Sums of squares for the gap of a qubit chain with a matrix-product ground state

On an infinite chain with the states |0⟩, |1⟩, Ω has amplitudes ⋯A(s₁)A(s₂)⋯, where
A(0) = [[0,2], [1,1]]
A(1) = [[0,2], [1,0]]
In H = Σhᵢ, each h projects 3 adjacent sites on the kernel of their density matrix in Ω. Bound the bulk gap Δ.

All bounds are rounded outwards (lower ones down, upper ones up). The percentage after “at least” comes from the printed bounds, and is rounded down.

The entries of A(s₁)A(s₂)A(s₃) give the 3-site states that occur in Ω:
(1,1): 2|000⟩ + 2|001⟩ + 2|100⟩ + 2|101⟩
(1,2): 6|000⟩ + 4|001⟩ + 4|010⟩ + 4|011⟩ + 6|100⟩ + 4|101⟩ + 4|110⟩ + 4|111⟩
(2,1): 3|000⟩ + 3|001⟩ + 2|010⟩ + 2|011⟩ + 2|100⟩ + 2|101⟩ + 2|110⟩ + 2|111⟩
(2,2): 5|000⟩ + 2|001⟩ + 4|010⟩ + 2|011⟩ + 2|100⟩ + 2|110⟩
They span 4 of 8 dimensions. Products of length 2 span all 2×2 matrices and 3 sites have exactly 4 zero-energy states. So on any longer stretch those differ only by their end indices, and Ω is the infinite chain's only one. The range of h is the orthogonal complement, spanned by these vectors:
|011⟩ − |110⟩
|010⟩ − |011⟩ − |110⟩ + |111⟩
2|000⟩ − 2|010⟩ − 2|101⟩ − |110⟩ + 2|111⟩
2|000⟩ − 2|001⟩ − |010⟩ + |011⟩ − 2|100⟩ + 2|101⟩

The transfer map E(X) = ΣA(s)XA(s)ᵀ is [[0,0,0,8], [0,0,4,2], [0,4,0,2], [2,1,1,1]] on X₁₁,X₁₂,X₂₁,X₂₂. From (x + 4)(x³ − 5x² − 16x + 64) = 0 its top eigenvalue is λ = 5.868, with left eigenvector L = [[1,1.571], [1.571,2.934]] and right R = [[1,0.7853], [0.7853,0.7335]]. The next in modulus is −4, so the correlation length is 2.61.

One site has density matrix [[0.672,0.467], [0.467,0.328]]. A single mode Σₓe^(ikx)(Oₓ − ⟨O⟩)Ω is orthogonal to Ω, so Δ is at most its energy f/S, where f and S are the Fourier sums over all x of ⟨O₀†HOₓ⟩ and of the connected Cₓ = ⟨O₀†Oₓ⟩. Cₓ and S come from unrounded values. Leaving out each O that repeats a bound:
O | ⟨O⟩ | C₀, C₁, C₂ | f | k | S | Δ ≤
|0⟩⟨0| | 0.672 | 0.220, 0.00884, −0.00555 | 0.11543 + 0.034555 cos k − 0.064997 cos 2k | π | 0.17138 | 0.0927
|1⟩⟨0| | 0.467 | 0.454, −0.00941, 0.00699 | 0.2225 + 0.08910 cos k − 0.1090 cos 2k | π | 0.5162 | 0.0473
Optimizing a plane wave of one tensor B that replaces the A's on 1, 2, 3, 4, 5, 6 sites (4, 8, 16, 32, 64, 128 parameters, 0.09 s) gives Δ ≤ 0.0175, 0.0173, 0.0165, 0.0164, 0.0161, 0.0161 at k = π.

Lower bounds. Let εₘ be the least nonzero level of m consecutive terms with open ends. Terms more than 2 apart commute, so their products are ≥ 0, and ‖h‖ ≤ 1. Squaring the block and adding its translates, as Knabe did, then gives Δ ≥ (mεₘ − 2²)/(m − 2), which no length below makes positive. More flexibly, a semidefinite program makes Σᵢⱼhᵢhⱼ/(m − |i − j|) − γΣhᵢ/m + Y⊗1 − 1⊗Y ≥ 0 on the block, where Y acts on the excited states of m − 1 terms, within each class of strings that they connect. Over all translates Y cancels and only distant products are missing, so H² ≥ γH and Δ ≥ γ.
m | largest matrix | εₘ ≥ | unknowns in Y | γ | seconds
3 | 32 | 0.1342 | 78 | fails (≈ −0.33) | 0.01
4 | 64 | 0.0740 | 406 | fails (≈ −0.087) | 0.07
5 | 128 | 0.0392 | 1830 | fails (≈ −0.038) | 2
6 | 256 | 0.0267 | 7750 | fails (≈ −0.0086) | 78
7 | 512 | 0.0183 | – | not run | 0.2

So Δ ≤ 0.0161, and none of these lower bounds is positive. The level ε₇ exceeds Δ by at least 13%. A ring of 14 sites has gap 0.0146 (uncertified).